Temple's inequality for hard-core bosons on a triangle with three tails

The bonds ⟨ij⟩ are 1–2, 1–3, 1–4, 2–3, 2–5, 3–6. N bosons, at most one to a site, have H = Σ [V nᵢnⱼ − t(bᵢ†bⱼ + bⱼ†bᵢ)]. Enclose the lowest eigenvalue E₀ for
  (a) N = 4; t = 1; V = −4
  (b) N = 4; t = 1 on 1–2, 1–3, 2–3 and 2 elsewhere; V = 2 on 1–2, 1–3, 2–3 and 8 elsewhere
  (c) N = 4; t = 1 on 1–2, 1–3, 2–3 and 2 elsewhere; V = 4 on 1–2, 1–3, 2–3 and 1 elsewhere

Bounds on energies and overlaps are rounded outwards (lower ones down, upper ones up). Percentages come from the rounded numbers as printed.

(a) No off-diagonal element is positive, so by Perron–Frobenius some ground state is nonnegative and has every symmetry. Up to the site permutations (1 2 3)(4 5 6) and (1 2)(4 5), the amplitudes (with their weights) are ψ₁ on 111100 (3), ψ₂ on 110110 (3), ψ₃ on 110101 (6), ψ₄ on 100111 (3). The weight w counts the configurations that share an amplitude. H is symmetric for the squared norm Σ wψ², and ⟨H⟩ = Σ wψ(Hψ)/Σ wψ². On the amplitudes, H acts as
  (Hψ)₁ = −16ψ₁ − 2ψ₃
  (Hψ)₂ = −12ψ₂ − 2ψ₃
  (Hψ)₃ = −ψ₁ − ψ₂ − 9ψ₃ − ψ₄
  (Hψ)₄ = −2ψ₃ − 6ψ₄

Delete row and column 1. What is left maps (5, 2, 1) to (−64, −24, −10), so none of its levels is below the smallest entry-by-entry ratio of the second vector to the first (Barta). By interlacing, the second level of these equations is at least β = −64/5. Then ⟨(H − E₀)(H − β)⟩ ≥ 0 gives E₀ ≥ ⟨H⟩ − σ²/(β − ⟨H⟩), for a state of variance σ² with ⟨H⟩ < β (Temple), while E₀ ≤ ⟨H⟩.

ψ = (4, 0, 1, 0) has Hψ = (−66, −2, −13, −2), and
  ⟨ψ|ψ⟩ = 48 + 6 = 54
  ⟨ψ|Hψ⟩ = −792 − 78 = −870
  ⟨Hψ|Hψ⟩ = 13068 + 12 + 1014 + 12 = 14106
So ⟨H⟩ = −870/54 = −145/9 ≤ −16.1111 and σ² = 14106/54 − (870/54)² ≈ 1.6543. In terms of the three sums, Temple's bound is (β⟨ψ|Hψ⟩ − ⟨Hψ|Hψ⟩)/(β⟨ψ|ψ⟩ − ⟨ψ|Hψ⟩), so E₀ ≥ [−(64/5)·(−870) − 14106]/[−(64/5)·54 + 870] = −2475/149 ≥ −16.6108.

ψ = (14, 1, 2, 0) has Hψ = (−228, −16, −33, −4), and
  ⟨ψ|ψ⟩ = 588 + 3 + 24 = 615
  ⟨ψ|Hψ⟩ = −9576 − 48 − 396 = −10020
  ⟨Hψ|Hψ⟩ = 155952 + 768 + 6534 + 48 = 163302
So ⟨H⟩ = −10020/615 = −668/41 ≤ −16.2926 and σ² = 163302/615 − (10020/615)² ≈ 0.0802. Then E₀ ≥ [−(64/5)·(−10020) − 163302]/[−(64/5)·615 + 10020] = −5841/358 ≥ −16.3157. This state's squared overlap with the ground state is at least (β − ⟨H⟩)/(β − E₀) (Eckart), and so by the lower bound at least 0.993.

Hence −16.3157 ≤ E₀ ≤ −16.2926, a gap of 7.9% of the trial energy's depth below the best unsymmetrized configuration (at −16). Numerically (uncertified) E₀ ≈ −16.3011, so the lower bound has 63% of the slack.

(b) Now
  (Hψ)₁ = 14ψ₁ − 4ψ₃
  (Hψ)₂ = 18ψ₂ − 2ψ₃
  (Hψ)₃ = −2ψ₁ − ψ₂ + 9ψ₃ − 2ψ₄
  (Hψ)₄ = −4ψ₃ + 6ψ₄

Delete row and column 4. What is left maps (2, 1, 3) to (16, 12, 22), so β = 22/3.

ψ = (1, 0, 2, 4) has Hψ = (6, −4, 8, 16), and
  ⟨ψ|ψ⟩ = 3 + 24 + 48 = 75
  ⟨ψ|Hψ⟩ = 18 + 96 + 192 = 306
  ⟨Hψ|Hψ⟩ = 108 + 48 + 384 + 768 = 1308
So ⟨H⟩ = 306/75 = 4.08 and σ² = 1308/75 − (306/75)² = 0.7936. Then E₀ ≥ [(22/3)·306 − 1308]/[(22/3)·75 − 306] = 234/61 ≥ 3.8360.

ψ = (3, 1, 7, 14) has Hψ = (14, 4, 28, 56), and
  ⟨ψ|ψ⟩ = 27 + 3 + 294 + 588 = 912
  ⟨ψ|Hψ⟩ = 126 + 12 + 1176 + 2352 = 3666
  ⟨Hψ|Hψ⟩ = 588 + 48 + 4704 + 9408 = 14748
So ⟨H⟩ = 3666/912 = 611/152 ≤ 4.0198 and σ² = 14748/912 − (3666/912)² ≈ 0.0128. Then E₀ ≥ [(22/3)·3666 − 14748]/[(22/3)·912 − 3666] = 6068/1511 ≥ 4.0158. This state's squared overlap with the ground state is at least 0.998.

Hence 4.0158 ≤ E₀ ≤ 4.0198, a gap of 0.10% of the trial energy's depth below the best unsymmetrized configuration (at 8). Numerically E₀ ≈ 4.01838, so the lower bound has 65% of the slack.

(c) Now
  (Hψ)₁ = 13ψ₁ − 4ψ₃
  (Hψ)₂ = 6ψ₂ − 2ψ₃
  (Hψ)₃ = −2ψ₁ − ψ₂ + 4ψ₃ − 2ψ₄
  (Hψ)₄ = −4ψ₃ − ψ₄

Delete row and column 4. What is left maps (2, 3, 5) to (6, 8, 13), so β = 13/5.

ψ = (0, 0, 1, 3) has Hψ = (−4, −2, −2, −7), and
  ⟨ψ|ψ⟩ = 6 + 27 = 33
  ⟨ψ|Hψ⟩ = −12 − 63 = −75
  ⟨Hψ|Hψ⟩ = 48 + 12 + 24 + 147 = 231
So ⟨H⟩ = −75/33 = −25/11 ≤ −2.2727 and σ² = 231/33 − (75/33)² ≈ 1.8347. Then E₀ ≥ [(13/5)·(−75) − 231]/[(13/5)·33 + 75] = −355/134 ≥ −2.6493.

ψ = (1, 1, 4, 11) has Hψ = (−3, −2, −9, −27), and
  ⟨ψ|ψ⟩ = 3 + 3 + 96 + 363 = 465
  ⟨ψ|Hψ⟩ = −9 − 6 − 216 − 891 = −1122
  ⟨Hψ|Hψ⟩ = 27 + 12 + 486 + 2187 = 2712
So ⟨H⟩ = −1122/465 = −374/155 ≤ −2.4129 and σ² = 2712/465 − (1122/465)² ≈ 0.0102. Then E₀ ≥ [(13/5)·(−1122) − 2712]/[(13/5)·465 + 1122] = −9382/3885 ≥ −2.4150. This state's squared overlap with the ground state is at least 0.999.

Hence −2.4150 ≤ E₀ ≤ −2.4129, a gap of 0.062% of the trial energy's depth below the best unsymmetrized configuration (at 1). Numerically E₀ ≈ −2.41408, so the upper bound has 56% of the slack.